The best order of 6 unequal ions in a linear harmonic trap

6 classical particles move on the x axis: 3 of kind A (charge q = 1, trap energy 0.5x²), 1 of kind B (charge q = 1, trap energy 1.5x²) and 2 of kind C (charge q = 4, trap energy 0.5x²). A pair at distance r adds qq′/r. Find the order in the ground state, and enclose its energy E₀.

Bounds, including the cost of other orders, are rounded outwards (lower ones down, upper ones up), and the closest rival's energy down and its slack up. Percentages come from the printed bounds.

Clusters first. Write each trap energy as kx²/2. The k total 8, so Lagrange's identity bounds the trap energy below by Σ_pairs kk′r²/16, and each pair can be minimized alone.
pair | number | energy | best r | minimum
AA | 3 | (1/16)r² + 1/r | 2 | 0.7500
AB | 3 | (3/16)r² + 1/r | 1.387 | 1.0817
AC | 6 | (1/16)r² + 4/r | 3.175 | 1.8899
BC | 2 | (3/16)r² + 4/r | 2.201 | 2.7257
CC | 1 | (1/16)r² + 16/r | 5.04 | 4.7622
So E₀ ≥ 27.04. The sum of a triple's three such pair energies has the minimum (certified as below) AAA 2.5104 (×1), ABA 2.9764 (×3), AAC 4.7943 (×6), ABC 5.7161 (×6), CAC 8.6535 (×3), CBC 10.2599 (×1). Each pair lies in 4 triples, and dividing the total by 4 gives E₀ ≥ 27.68. The 15 clusters of 4, divided by 6, give 28.91. The 6 clusters of 5, divided by 4, give 29.72.

In a fixed order each pair energy is convex in x′ − x, so it lies above its tangent at trial positions, a constant force qq′/r². The particles then decouple. With G the net force on one from the others, minimizing kx²/2 − Gx gives E ≥ E_trial − Σ (kx − G)²/(2k) for that whole order. Take CAABAC at −3, −1.24, −0.46, 0.25, 1.08, 2.88. For each later particle, a row gives the distance, the pair energy and the force on that particle.
C₁ | 1.76, 2.27273, 1.291 | 2.54, 1.5748, 0.62 | 3.25, 1.23077, 0.379 | 4.08, 0.98039, 0.24 | 5.88, 2.72109, 0.463
A₂ | 0.78, 1.28205, 1.644 | 1.49, 0.67114, 0.45 | 2.32, 0.43103, 0.186 | 4.12, 0.97087, 0.236
A₃ | 0.71, 1.40845, 1.984 | 1.54, 0.64935, 0.422 | 3.34, 1.1976, 0.359
B₄ | 0.83, 1.20482, 1.452 | 2.63, 1.52091, 0.578
A₅ | 1.8, 2.22222, 1.235
particle | G | kx | slack
C₁ | −2.993 | −3 | 2.5×10⁻⁵
A₂ | −1.225 | −1.24 | 0.00011
A₃ | −0.501 | −0.46 | 0.00084
B₄ | 0.783 | 0.75 | 0.00018
A₅ | 1.065 | 1.08 | 0.00011
C₆ | 2.871 | 2.88 | 4.1×10⁻⁵
The rows' pair energies sum to 8.77978 + 3.35509 + 3.2554 + 2.72573 + 2.22222, and the trap adds 10.19875. The minimum for CAABAC is therefore in [30.5356, 30.5370].

trial for CAABAC | lower | upper | gap/E₀
equal spacing 1.2 from −3.1, matched to the equilibrium | 18 | 34 | 52%
equilibrium rounded to 0.1 | 29.99 | 30.58 | 1.9%
equilibrium rounded to 0.01 | 30.5356 | 30.5370 | 0.0046%
equilibrium rounded to 0.001 | 30.536830 | 30.536868 | 0.00012%
Measured from the final upper bound, the cluster bounds leave 11%, 9.4%, 5.3% and 2.7%.

The closest rival, CAAABC, taken at −3.1, −1.4, −0.6, 0.1, 0.8, 2.7, has the unbalanced forces −0.053, 0.333, −0.116, 0.143, −0.487, 0.081, so it can't go below its energy less its slack, 31.336 − 0.117 = 31.219. Certifying all 30 orders (up to reflection) at their equilibria, in interval arithmetic, took 0.04 s. The table has the lowest 14 and the highest two.
rank | order | spacings | E, at least
1 | CAABAC | 1.76, 0.78, 0.71, 0.83, 1.80 | 30.536864
2 | CAAABC | 1.74, 0.76, 0.69, 0.66, 1.96 | 31.318
3 | ACBAAC | 1.27, 1.41, 0.73, 0.78, 1.77 | 33.81
4 | ACABAC | 1.25, 1.35, 0.72, 0.84, 1.81 | 33.93
5 | ACAABC | 1.23, 1.33, 0.70, 0.65, 1.98 | 34.82
6 | AAABCC | 0.85, 0.74, 0.74, 1.31, 2.37 | 35.03
7 | AABACC | 0.88, 0.81, 0.67, 1.28, 2.33 | 35.47
8 | AACBAC | 0.82, 1.16, 1.19, 0.86, 1.83 | 35.59
9 | AABCAC | 0.87, 0.83, 1.11, 1.24, 1.79 | 36.34
10 | AACABC | 0.81, 1.13, 1.18, 0.65, 2.01 | 36.61
11 | ABAACC | 1.00, 0.61, 0.67, 1.27, 2.31 | 36.63
12 | AAACBC | 0.81, 0.71, 1.12, 1.08, 2.07 | 37.24
13 | ACABCA | 1.23, 1.37, 0.74, 1.44, 1.26 | 37.38
14 | ABCAAC | 1.02, 0.99, 1.16, 0.76, 1.75 | 37.58
29 | AAACCB | 0.78, 0.68, 1.05, 1.71, 0.86 | 46.48
30 | AACCAB | 0.77, 1.06, 1.75, 0.99, 0.54 | 46.51
The first equilibrium's energy is at most 30.536865. So 30.536864 ≤ E₀ ≤ 30.536865, and the ground state is CAABAC. Any inequivalent order costs at least 0.78 more, about 2.6% of E₀.